Magnetization steps of spins 1/2 on a ring of 11 with one edge capped

All 12 sites have spin s = 1/2. H = Σ J Sᵢ·Sⱼ over 13 bonds:
J = 2 on 1–2, 3–4, 4–5, 5–6, 6–7, 7–8, 8–9, 9–10, 10–11
J = 1 on 1–11, 1–12, 2–3, 2–12
Bound the lowest energy E(S) of each total spin. With M the total Sᶻ, which M are provably the ground state's in H − hM?

Bounds on E(S) are rounded outwards (lower ones down, upper ones up), and the largest ε is rounded up. Gaps, steps and percentages come from the printed numbers.

The polarized state has E(6) = 9×0.5 + 4×0.25 = 5.5. A magnon Σ uᵢS⁻ᵢ lowers this by ε if εuᵢ = Σⱼ J sⱼ(uᵢ − uⱼ). Here Σⱼ J sⱼ is 2 on {1,2,4…10}, 1.5 on {3,11} and 1 on {12}, which leads to ε(ε − 2)(ε⁵ − (19/2)ε⁴ + (125/4)ε³ − 42ε² + (43/2)ε − 3)(ε⁵ − (21/2)ε⁴ + (161/4)ε³ − (135/2)ε² + (91/2)ε − 8) = 0. The largest ε is just under 3.8899. Magnons are bosons whose hard cores and SᶻSᶻ repulsion (J > 0) only raise the energy, so E(6 − k) ≥ 5.5 − 3.8899k, and ε is the saturation field.

For S = 2, split H − 2.8M into solvable pieces, whose minima add up to a lower bound. S(A) sums the spins on the sites A, and a ⊗ b → c gives the sizes of two spins and of their sum. M′ is a piece's own M:
  0.4 S₁·S₂ − 0.4M′ is least at 1/2 ⊗ 1/2 → 0: 0.4×(−0.75) − 0.4×0 = −0.3
  0.7 S₁·S₁₁ − 0.7M′ is least at 1/2 ⊗ 1/2 → 0: 0.7×(−0.75) − 0.7×0 = −0.525; likewise S₂·S₃
  1.4 S₃·S₄ − 1.4M′ is least at 1/2 ⊗ 1/2 → 0: 1.4×(−0.75) − 1.4×0 = −1.05; likewise S₁₀·S₁₁
  0.8 S₄·S₅ − 0.8M′ is least at 1/2 ⊗ 1/2 → 0: 0.8×(−0.75) − 0.8×0 = −0.6; likewise S₉·S₁₀
  1.4 S₅·S₆ − 1.4M′ is least at 1/2 ⊗ 1/2 → 0: 1.4×(−0.75) − 1.4×0 = −1.05; likewise S₈·S₉
  1.4 S₆·S₇ − 1.4M′ is least at 1/2 ⊗ 1/2 → 0: 1.4×(−0.75) − 1.4×0 = −1.05; likewise S₇·S₈
  0.3 S₁·S(2,11) − 0.1M′ is least at 1/2 ⊗ 1 → 1/2: 0.3×(−1) − 0.1×(1/2) = −0.35; likewise S₂·S(1,3)
  0.6 S₄·S(3,5) − 0.6M′ is least at 1/2 ⊗ 1 → 1/2: 0.6×(−1) − 0.6×(1/2) = −0.9; likewise S₁₀·S(9,11)
  0.6 S₅·S(4,6) is least at 1/2 ⊗ 1 → 1/2: 0.6×(−1) = −0.6; likewise S₉·S(8,10)
  0.6 S₇·S(6,8) is least at 1/2 ⊗ 1 → 1/2: 0.6×(−1) = −0.6
  0.5 S(1,2,12)² − 1.5M′ is least at spin 1/2: 0.5×0.75 − 1.5×(1/2) = −0.375
Bonds in several pieces get their full J: 1 + 0.4 + 2×0.3 = 2 on 1–2; 0.7 + 0.3 = 1 on 1–11; 1.4 + 0.6 = 2 on 3–4, 5–6, 6–7; 0.8 + 2×0.6 = 2 on 4–5 (and bonds equivalent by symmetry). The pieces' fields total 1.5 + 0.7 + 0.4 + 2×0.1 = 2.8 on 1, 2; 1.4 + 0.7 + 0.6 + 0.1 = 2.8 on 3, 11; 1.4 + 0.8 + 0.6 = 2.8 on 4, 5, 9, 10; 2×1.4 = 2.8 on 6, 7, 8; 1.5 on 12. The field missing on single spins costs at most 1.3×(1/2) = 0.65. Subtract the squares' s(s+1) terms, 1.125. The sum is −0.3 − 2×0.525 − 2×1.05 − 2×0.6 − 2×1.05 − 2×1.05 − 2×0.35 − 2×0.9 − 2×0.6 − 0.6 − 0.375 − 0.65 − 1.125 = −15.3, so at M = S, E(S) ≥ −15.3 + 2.8S.

A moment bound minimizes ⟨H⟩ requiring only ⟨O†O⟩ ≥ 0 for spin polynomials O of a given degree (at degree 3, scalars and vectors on connected sites), and that S² acts as S(S+1) in the moments used. From degree 2 it also uses two facts about a sector's lowest state: ⟨[H, Sᵢ·Sⱼ×Sₖ]⟩ = 0, and ⟨[O, [H, O]]⟩ ≥ 0 for O = Σ c Sᵢ·Sⱼ. At S = 2 the sizes are 36 (<0.1 s), 796 (1 s) and 1213 (2 s) moments. Certified bounds on E(S), with the pieces retuned for each S:
S | multiplets | magnons ≥ | pieces ≥ | degree 1 ≥ | degree 2 ≥ | degree 3 ≥ | trial ≤
5 | 11 | 1.610 | 1.500 | −6.990 | 1.609 | 1.610 | 1.611
4 | 54 | −2.280 | −2.500 | −9.832 | −2.059 | −1.963 | −1.911
3 | 154 | −6.170 | −6.334 | −12.030 | −5.255 | −5.107 | −4.985
2 | 275 | −10.060 | −9.688 | −13.593 | −7.767 | −7.661 | −7.613
1 | 297 | −13.950 | −10.250 | −14.548 | −9.098 | −9.082 | −9.075
0 | 132 | −17.840 | −10.250 | −14.473 | −9.131 | −9.109 | −9.104

Relative to the spectrum's width, about 5.5 + 9.104 = 14.604, the worst gaps to the trial energies are 60% for magnons (at S = 0), 14% for pieces (at S = 2), 59% for degree 1 (at S = 5), 1.8% for degree 2 (at S = 3) and 0.84% for degree 3 (at S = 3).

M = S is lowest wherever its trial energy − hS is below the lower bound − hS′ of every other spin S′. That proves these steps below saturation:
  M = 0 between h = 0 and −9.082 + 9.104 = 0.022
  M = 1 between h = −9.075 + 9.109 = 0.034 and −7.661 + 9.075 = 1.414
  M = 2 between h = −7.613 + 9.082 = 1.469 and −5.107 + 7.613 = 2.506
  M = 3 between h = −4.985 + 7.661 = 2.676 and −1.963 + 4.985 = 3.022
  M = 4 between h = −1.911 + 5.107 = 3.196 and 1.61 + 1.911 = 3.521
  M = 5 between h = 1.611 + 1.963 = 3.574 and 5.5 − 1.611 = 3.889
The widest of these, at 1/6 of the full M, spans 35% of the saturation field.